Four electrons on a ring with a barrier

Four electrons (ħ = m = 1) move in the continuum on a ring of circumference 4, with −2 ≤ x ≤ 2, in the potential v(x) = χ[−0.5, 0.5], where χ is 1 on its interval and 0 elsewhere. They have the softened Coulomb repulsion w(r) = 0.5/√(r² + 1) along the chord r = (4/π)|sin(πΔx/4)|. E is the lowest singlet without flux. What does a flux Φ of half a quantum do?

Bounds, including those on w and one-electron levels, are rounded outwards (lower ones down, upper ones up). Tabulated gaps come from the printed numbers.

The lowest one-electron levels are:
Φ | orbital | free wavenumber | energy to first order in v | certified at least
0 | 1 | 0 | 0 + 0.250 | 0.175
0 | 2, 3 | ±(1/2)π | 1.234 + 0.250 ± 0.159 | 1.315, 1.675
0 | 4, 5 | ±π | 4.935 + 0.250 ± 0 | 5.174, 5.215
½ | 1, 2 | ±(1/4)π | 0.308 + 0.250 ± 0.225 | 0.330, 0.715
½ | 3, 4 | ±(3/4)π | 2.776 + 0.250 ± 0.075 | 2.938, 3.147
Dropping w gives E ≥ 2 × 0.175 + 2 × 1.315 = 2.980, and w ≥ w(4/π) ≥ 0.308 for each of six pairs raises that to 4.828.

A preliminary trial state gives E ≤ 5.23. Bazley's inequality w ≥ P[P(w + c)⁻¹P]⁻¹P − c holds for any projection P and shift c > 0. If P keeps the orbital products with energy under the cutoff 5.23 + 6c, all others stay at or above 5.23, and a finite matrix gives the bound. Projected singly, the pairs in the orbitals (1,1,2,2), even or odd under exchange, would trade means for harmonic means:
pair | number | ⟨w⟩ | 1/⟨1/(w + 0.3)⟩ − 0.3
(1,1) even | 1 | 0.394 | 0.388
(1,2) odd | 3 | 0.388 − 0.047 ≈ 0.341 | 0.339
(1,2) even | 1 | 0.388 + 0.047 ≈ 0.435 | 0.431
(2,2) even | 1 | 0.392 | 0.384
First order is about 2.980 + 0.394 + 3 × 0.341 + 0.435 + 0.392 ≈ 5.224. The cutoff 7.03 keeps eight singlets and gives 5.214. The best trial state's main configurations in the first eight orbitals have these uncertified weights.
orbitals | energy | in that matrix's lowest state | in the best trial state
(1,1,2,2) | 2 × 0.175 + 2 × 1.315 = 2.980 | 0.9991 | 0.9990
(1,2,2,3) | 0.175 + 2 × 1.315 + 1.675 = 4.480 | 0.0006 | 0.0006
all others | – | 0.0003 | 0.0004

Rayleigh–Ritz gives upper bounds, and gaps are relative to w's effect, 2.25.
c | cutoff | states | lower | upper | gap | time
0.3 | 7.03 | 8 | 5.214 | 5.227 | 0.58% | 40 ms
1 | 11.23 | 25 | 5.22505 | 5.22548 | 0.019% | 30 ms
2 | 17.23 | 67 | 5.22531 | 5.22545 | 0.0062% | 50 ms
5 | 35.23 | 311 | 5.225401 | 5.225427 | 0.0012% | 0.13 s
10 | 65.23 | 1105 | 5.225401 | 5.225427 | 0.0012% | 0.77 s
At the fixed cutoff 35.23, c = 0.25 gives 5.225398, c = 2.5 gives 5.225400, c = 5 gives 5.225401 and c = 5.5 gives only the omitted states' 35.23 − 6 × 5.5 = 2.23. Altogether 5.225401 ≤ E ≤ 5.225427. Even without w, the enclosures of the orbital energies would leave a gap of 2.4×10⁻⁵.

The same method encloses the other states.
state | bound without w | main orbitals and weight | lower | upper | minus E
lowest triplet at Φ = 0 | 3.340 | (1,1,2,3), over 99% | 5.568275 | 5.568305 | [0.342848, 0.342904]
lowest quintet at Φ = 0 | 8.339 | (1,2,3,4), over 99% | 10.509865 | 10.509905 | [5.284438, 5.284504]
lowest singlet at Φ = ½ | 2.090 | (1,1,2,2), over 99% | 4.326873 | 4.326902 | [−0.898554, −0.898499]
lowest triplet at Φ = ½ | 4.313 | (1,1,2,3), over 99% | 6.547228 | 6.547258 | [1.321801, 1.321857]
lowest quintet at Φ = ½ | 7.130 | (1,2,3,4), over 99% | 9.299724 | 9.299756 | [4.074297, 4.074355]
The flux lowers the ground state by between 0.898499 and 0.898554. The ground state is a singlet at both fluxes.

Other repulsions give:
w | ground state at Φ = 0 | at Φ = ½ | shift
0.05/√(r² + 1) | singlet [3.20633, 3.20636] | singlet [2.31542, 2.31546] | [−0.89094, −0.89087]
0.125/√(r² + 1) | singlet [3.54313, 3.54316] | singlet [2.65086, 2.65090] | [−0.89230, −0.89223]
0.25/√(r² + 1) | singlet [4.10420, 4.10423] | singlet [3.20974, 3.20978] | [−0.89449, −0.89442]
0.75/√(r² + 1) | singlet [6.34540, 6.34544] | singlet [5.44317, 5.44321] | [−0.90227, −0.90219]